Eight protons and nine neutrons in the 0g9/2 shell with a schematic force: bounds on the lowest I = 13/2, T = 1/2 level

Eight protons and nine neutrons occupy one j = 9/2 orbit, a finite basis of 20 states. In MeV,
H = 3 n₀ + n₁ − 3 n₂ − 2 n₃ − n₄ + 2 n₅ − 3 n₇ + 2 n₉,
where n_J counts the pairs of angular momentum J = 0, …, 9 (isospin 1 for even J, 0 for odd). Bound E, the lowest of the three levels with total spin I = 13/2 and isospin T = 1/2.

Bounds are rounded outwards (lower ones down, upper ones up). Gaps and percentages come from the printed numbers.

⟨H⟩ depends only on the mean n_J ≥ 0, so minimizing it under any conditions that every state obeys bounds E from below. There are 17·16/2 = 136 pairs, so E ≥ 136·(−3) = −408. Written as a sum over pairs, T² fixes Y = n₀ + n₂ + n₄ + n₆ + n₈ at T(T + 1)/2 + 3·17·15/8 = 96. Likewise I² fixes X = 2 n₁ + 6 n₂ + 12 n₃ + 20 n₄ + 30 n₅ + 42 n₆ + 56 n₇ + 72 n₈ + 90 n₉ at I(I + 1) + 17·15·j(j + 1) = 195/4 + 25245/4 = 6360. These sum rules give −246.91, at n₂ ≈ 42.30, n₇ = 40 and n₈ ≈ 53.70.

The square of the rank-k multipole operator (k = 2, …, 9) can't be negative. Recoupled into pairs, it is G_k = 17 + 2 Σ R_k(J) n_J ≥ 0, with R_k(J) = −10(−1)^J{9/2 9/2 J; 9/2 9/2 k} (a 6j symbol). The isovector one (k ≥ 1) is G′_k = 51 + 2 (Σ_(J even) − 3 Σ_(J odd)) R_k(J) n_J ≥ 0. The three holes form pairs too. In a channel of w = 2J + 1 (singlet) or 3(2J + 1) (triplet) states, reordering the operators counts h_J = n_J + w(1 − 2·17/20) ≥ 0 of them, so n₀ ≥ 21/10, n₁ ≥ 21/10, n₂ ≥ 21/2, n₃ ≥ 49/10, n₄ ≥ 189/10, n₅ ≥ 77/10, n₆ ≥ 273/10, n₇ ≥ 21/2, n₈ ≥ 357/10 and n₉ ≥ 133/10. The SO(5) quasi-spin Casimir gives n₀ = [(17 − v)(9 − v)/4 + t(t + 1) − 3/4]/10 at seniority v and reduced isospin t. State counting allows (v, t) = (3, 1/2), so n₀ = 21/10.

Of these 28 inequalities the minimum violates 15. Each step imposes the violated one that raises the bound most. Only the closest runners-up are named, and bounds come from the unrounded minima.
1. G₃ = 17 − (6006 n₀ + 4550 n₁ + 2093 n₂ − 555 n₃ − 2429 n₄ − 2709 n₅ − 1120 n₆ + 1568 n₇ + 2940 n₈ − 1764 n₉)/3003 is −85.9 there. Imposing G₃ ≥ 0 gives E ≥ −170.32, at n₄ ≈ 50.31, n₆ = 322/55, n₇ = 40 and n₈ ≈ 39.83. In its place, G′₅ (which was −55) would give −181.41, G₉ (which was −29) would give −181.80 and G′₆ (which was −68) would give −187.25.
2. G′₅ = 51 − (858 n₀ − 1014 n₁ − 247 n₂ + 1161 n₃ − 17 n₄ − 1017 n₅ + 104 n₆ + 1128 n₇ + 204 n₈ + 108 n₉)/429 is −72.5 there. Imposing G′₅ ≥ 0 gives E ≥ −118.02, at n₂ ≈ 25.29, n₄ ≈ 36.55, n₇ = 291/17, n₈ ≈ 34.16 and n₉ = 389/17. In its place, n₅ ≥ 77/10 would give −133.27, n₉ ≥ 133/10 would give −140.65 and n₀ ≥ 21/10 would give −147.90.
3. Imposing n₀ ≥ 21/10 gives E ≥ −97.83, at n₀ = 21/10, n₂ ≈ 23.83, n₄ ≈ 36.77, n₇ ≈ 15.17, n₈ ≈ 33.30 and n₉ ≈ 24.83. In its place, G₈ (which was −23) would give −99.84.
4. G₉ = 17 − (92378 n₀ − 75582 n₁ + 50388 n₂ − 27132 n₃ + 11628 n₄ − 3876 n₅ + 969 n₆ − 171 n₇ + 19 n₈ − n₉)/46189 is −22.4 there. Imposing G₉ ≥ 0 gives E ≥ −77.97, at n₀ = 21/10, n₂ ≈ 3.13, n₄ ≈ 42.16, n₅ ≈ 13.92, n₇ ≈ 22.54, n₈ ≈ 48.61 and n₉ ≈ 3.54. In its place, G′₁ (which was −142) would give −81.71.
5. Imposing n₃ ≥ 49/10 gives E ≥ −66.87, at n₀ = 21/10, n₂ ≈ 6.35, n₃ = 49/10, n₄ ≈ 38.66, n₅ ≈ 11.23, n₇ ≈ 15.17, n₈ ≈ 48.89 and n₉ ≈ 8.70. In its place, G′₄ (which was −57) would give −68.17.
6. Imposing n₆ ≥ 273/10 gives E ≥ −58.74, at n₀ = 21/10, n₂ ≈ 10.75, n₃ = 49/10, n₄ ≈ 17.32, n₅ ≈ 11.23, n₆ = 273/10, n₇ ≈ 15.17, n₈ ≈ 38.53 and n₉ ≈ 8.70. In its place, G₄ (which was −47) would give −58.82.
7. Imposing n₄ ≥ 189/10 gives E ≥ −56.97, at n₀ = 21/10, n₁ ≈ 2.15, n₂ ≈ 13.17, n₃ = 49/10, n₄ = 189/10, n₅ ≈ 5.48, n₆ = 273/10, n₇ ≈ 12.62, n₈ ≈ 34.53 and n₉ ≈ 14.84. In its place, n₁ ≥ 21/10 would give −57.01.
8. Imposing n₅ ≥ 77/10 gives E ≥ −56.75, at n₀ = 21/10, n₁ ≈ 1.22, n₂ ≈ 11.94, n₃ = 49/10, n₄ = 189/10, n₅ = 77/10, n₆ = 273/10, n₇ ≈ 13.50, n₈ ≈ 35.76 and n₉ ≈ 12.68. In its place, n₈ ≥ 357/10 would give −56.76.
9. Imposing n₉ ≥ 133/10 gives E ≥ −54.06, at n₀ = 21/10, n₁ ≈ 0.922, n₂ ≈ 11.07, n₃ = 49/10, n₄ ≈ 20.73, n₅ = 77/10, n₆ = 273/10, n₇ ≈ 13.18, n₈ ≈ 34.80 and n₉ = 133/10. In its place, n₁ ≥ 21/10 would give −54.06.
10. Imposing n₁ ≥ 21/10 gives E ≥ −48.94, at n₀ = 21/10, n₁ = 21/10, n₂ = 127/11, n₃ = 49/10, n₄ = 189/10, n₅ = 77/10, n₆ = 273/10, n₇ = 12, n₈ ≈ 36.15 and n₉ = 133/10. In its place, n₈ ≥ 357/10 would give −54.00.
Now all 28 hold, and G₃, G′₅ and G₉ are no longer tight. The linear program's multipliers give a certificate, in which no term after the first is negative in this sector. Using Σ n_J = 136,
H = −5383/110 + (69/11) h₀ + 3 h₃ + (15/11) h₆ + (15/11) h₄ + (68/11) h₅ + (38/11) h₉ + (71/11) h₁ + (25/11) (Y − 96) + (1/22) (X − 6360) ≥ −5383/110.
Leaving out one group at a time, the linear program falls to −69.70 without the hole pairs, and can spare seniority, the G′_k, the even-rank G_k or the odd-rank G_k.

Trial states in this sector bound E from above. One of greatest G₂, with n_J ≈ 2.10, 2.10, 11.11, 5.24, 19.68, 7.84, 27.40, 10.53, 35.71, 14.29, gives E ≤ −42.44. The best I = 13/2, T = 1/2 vector in 16 determinants (20 ms), with n_J ≈ 2.10, 2.10, 11.13, 4.90, 19.20, 7.71, 27.72, 11.97, 35.86, 13.32, gives E ≤ −47.81. The best vector's excess of 1.13 MeV over −48.94 comes from the certificate's terms (multiplier times value in the unrounded state), led by (15/11)·0.420 for h₆ (51%), (15/11)·0.298 for h₄ (36%), (38/11)·0.0200 for h₉ (6%) and (68/11)·0.0105 for h₅ (6%). The other 1% is rounding and smaller terms.

For O of the form a†a†a† (T1) or a†a†a (T2), the three-body terms of O†O + OO† ≥ 0 cancel, which leaves 49 matrix conditions on the n_J, of size ≤ 10. Step 10 violates one, namely T2 at rank 3/2 and isospin 1/2. With all 49, a minimum (uncertified) has n_J ≈ 2.10, 2.10, 11.54, 4.90, 18.91, 7.70, 27.30, 12.00, 36.15, 13.30.
conditions | E ≥ | gap | time
sum rules | −246.91 | 3363% | <1 ms
linear program | −48.94 | 19% | 5 ms
+ T1 | −48.94 | 19% | 30 ms
+ T2 | −48.92 | 19% | 70 ms
Gaps to the upper bound are shares of the 5.92 MeV of binding below −41.89, the mean energy of all T = 1/2 states. So −48.92 ≤ E ≤ −47.81 MeV, with the lower bound from the T2 row, whose own certificate isn't printed.

Nearby spins have these numbers of levels, two lower bounds and upper bound.
I | levels | linear program | + T1, T2 | E ≤
5/2 | 2 | −50.08 | −50.08 | −48.11
7/2 | 3 | −50.24 | −50.24 | −46.56
9/2 | 3 | −50.03 | −50.03 | −46.94
11/2 | 3 | −49.53 | −49.53 | −44.44
13/2 | 3 | −48.94 | −48.92 | −47.81
15/2 | 2 | −48.26 | −48.18 | −43.72
17/2 | 2 | −47.49 | −47.32 | −45.74
19/2 | 2 | −46.62 | −46.34 | −43.96
The lowest T = 1/2 level lies at or below −48.11. Run on all 13 possible spins, listed or not, the linear program leaves I ≤ 15/2 for it, the least bound among the rest being −47.49 at I = 17/2. Adding T1 and T2 excludes no more.